Concavity in a coupling for the quantum dimer model on an open ladder of five rungs

The bonds ⟨ij⟩ are 1–2, 1–3, 2–4, 3–4, 3–5, 4–6, 5–6, 5–7, 6–8, 7–8, 7–9, 8–10, 9–10. The states are the coverings of all sites by disjoint bonds. Each way of re-pairing two dimers has amplitude −t, and adds v to the energy of the covering that allows it. Bound the lowest eigenvalue E(v) over the whole range given, and at its midpoint the ground-state mean O of dH/dv, which is the number of possible re-pairings.
  (a) t = 1; 2 ≤ v ≤ 4
  (b) t = 2; −2 ≤ v ≤ 0
  (c) t = 2; 2 ≤ v ≤ 8
  (d) t = 1; −3 ≤ v ≤ 1

Bounds are rounded outwards (lower ones down, upper ones up). Percentages come from the rounded numbers as printed.

(a) No off-diagonal element is positive, so by Perron–Frobenius some ground state is nonnegative and has every symmetry. Up to the site permutations (1 9)(2 10)(3 7)(4 8) and (1 10)(2 9)(3 8)(4 7)(5 6), the amplitudes (with their weights) are ψ₁ on [1–2 3–4 5–6 7–8 9–10] (1), ψ₂ on [1–2 3–4 5–6 7–9 8–10] (2), ψ₃ on [1–2 3–4 5–7 6–8 9–10] (2), ψ₄ on [1–2 3–5 4–6 7–9 8–10] (2), ψ₅ on [1–3 2–4 5–6 7–9 8–10] (1). The weight w counts the configurations that share an amplitude. H is symmetric for the squared norm Σ wψ², and ⟨H⟩ = Σ wψ(Hψ)/Σ wψ². On the amplitudes, H acts as
  (Hψ)₁ = 4vψ₁ − 2ψ₂ − 2ψ₃
  (Hψ)₂ = −ψ₁ + 3vψ₂ − ψ₄ − ψ₅
  (Hψ)₃ = −ψ₁ + 2vψ₃ − ψ₄
  (Hψ)₄ = −ψ₂ − ψ₃ + 2vψ₄
  (Hψ)₅ = −2ψ₂ + 2vψ₅

For any positive ψ, the lowest level is a weighted average of the entry-by-entry ratios Hψ/ψ, as the overlap of ψ with that nonnegative ground state shows. So the least ratio is a lower bound (Barta). Barta's bound at the two ends:
  at v = 2, ψ = (24, 27, 40, 41, 33) gives Hψ = (58, 64, 95, 97, 78) and E ≥ 26/11 ≥ 2.36
  at v = 4, ψ = (16, 19, 55, 56, 29) gives Hψ = (108, 127, 368, 374, 194) and E ≥ 187/28 ≥ 6.67
A minimum of linear functions is concave, so in between E lies above the chord through these bounds: E ≥ −1.95 + 2.155v.

The trial state (6, 7, 15, 15, 10) gives
  E ≤ [−264 − 434 − 630 − 660 − 140 + (144 + 294 + 900 + 900 + 200)v]/(36 + 98 + 450 + 450 + 100) = (−2128 + 2438v)/1134,
so 4.515 ≤ E(3) ≤ 4.58. The midpoint's ground state is a trial state at both ends, so E(midpoint ± s) ≤ E(midpoint) ± sO. Thus (6.67 − 4.58) ≤ O ≤ (4.58 − 2.36), or 2.090 ≤ O ≤ 2.220. Numerically (uncertified) E(3) ≈ 4.573 and O ≈ 2.147, so the range is 6.1% of |O|.

(b) Now
  (Hψ)₁ = 4vψ₁ − 4ψ₂ − 4ψ₃
  (Hψ)₂ = −2ψ₁ + 3vψ₂ − 2ψ₄ − 2ψ₅
  (Hψ)₃ = −2ψ₁ + 2vψ₃ − 2ψ₄
  (Hψ)₄ = −2ψ₂ − 2ψ₃ + 2vψ₄
  (Hψ)₅ = −4ψ₂ + 2vψ₅

Barta's bound at the two ends:
  at v = −2, ψ = (54, 30, 18, 13, 16) gives Hψ = (−624, −346, −206, −148, −184) and E ≥ −104/9 ≥ −11.56
  at v = 0, ψ = (32, 25, 18, 16, 19) gives Hψ = (−172, −134, −96, −86, −100) and E ≥ −43/8 ≥ −5.38
The chord gives E ≥ −5.38 + 3.09v.

The trial state (12, 8, 5, 4, 5) gives
  E ≤ [−624 − 672 − 320 − 208 − 160 + (576 + 384 + 100 + 64 + 50)v]/(144 + 128 + 50 + 32 + 25) = (−1984 + 1174v)/379,
so −8.470 ≤ E(−1) ≤ −8.33. The ends then give (−5.38 + 8.33) ≤ O ≤ (−8.33 + 11.56), or 2.950 ≤ O ≤ 3.230. Numerically E(−1) ≈ −8.333 and O ≈ 3.088, so the range is 9.1% of |O|.

(c) Now
  (Hψ)₁ = 4vψ₁ − 4ψ₂ − 4ψ₃
  (Hψ)₂ = −2ψ₁ + 3vψ₂ − 2ψ₄ − 2ψ₅
  (Hψ)₃ = −2ψ₁ + 2vψ₃ − 2ψ₄
  (Hψ)₄ = −2ψ₂ − 2ψ₃ + 2vψ₄
  (Hψ)₅ = −4ψ₂ + 2vψ₅

Barta's bound at the two ends:
  at v = 2, ψ = (1, 1, 1, 1, 1) gives Hψ = (0, 0, 0, 0, 0) and E ≥ 0
  at v = 8, ψ = (16, 19, 55, 56, 29) gives Hψ = (216, 254, 736, 748, 388) and E ≥ 187/14 ≥ 13.35
The chord gives E ≥ −4.45 + 2.225v.

The trial state (6, 7, 13, 13, 9) gives
  E ≤ [−480 − 784 − 988 − 1040 − 252 + (144 + 294 + 676 + 676 + 162)v]/(36 + 98 + 338 + 338 + 81) = (−3544 + 1952v)/891,
so 6.675 ≤ E(5) ≤ 6.98. The ends then give (13.35 − 6.98)/3 ≤ O ≤ (6.98)/3, or 2.123 ≤ O ≤ 2.327. Numerically E(5) ≈ 6.975 and O ≈ 2.197, so the range is 9.3% of |O|.

(d) Now
  (Hψ)₁ = 4vψ₁ − 2ψ₂ − 2ψ₃
  (Hψ)₂ = −ψ₁ + 3vψ₂ − ψ₄ − ψ₅
  (Hψ)₃ = −ψ₁ + 2vψ₃ − ψ₄
  (Hψ)₄ = −ψ₂ − ψ₃ + 2vψ₄
  (Hψ)₅ = −2ψ₂ + 2vψ₅

Barta's bound at the two ends:
  at v = −3, ψ = (57, 17, 9, 4, 5) gives Hψ = (−736, −219, −115, −50, −64) and E ≥ −736/57 ≥ −12.92
  at v = 1, ψ = (1, 1, 1, 1, 1) gives Hψ = (0, 0, 0, 0, 0) and E ≥ 0
The chord gives E ≥ −3.23 + 3.23v.

The trial state (13, 7, 4, 3, 4) gives
  E ≤ [−286 − 280 − 128 − 66 − 56 + (676 + 294 + 64 + 36 + 32)v]/(169 + 98 + 32 + 18 + 16) = (−816 + 1102v)/333,
so −6.460 ≤ E(−1) ≤ −5.75. The ends then give (5.75)/2 ≤ O ≤ (−5.75 + 12.92)/2, or 2.875 ≤ O ≤ 3.585. Numerically E(−1) ≈ −5.763 and O ≈ 3.291, so the range is 22% of |O|.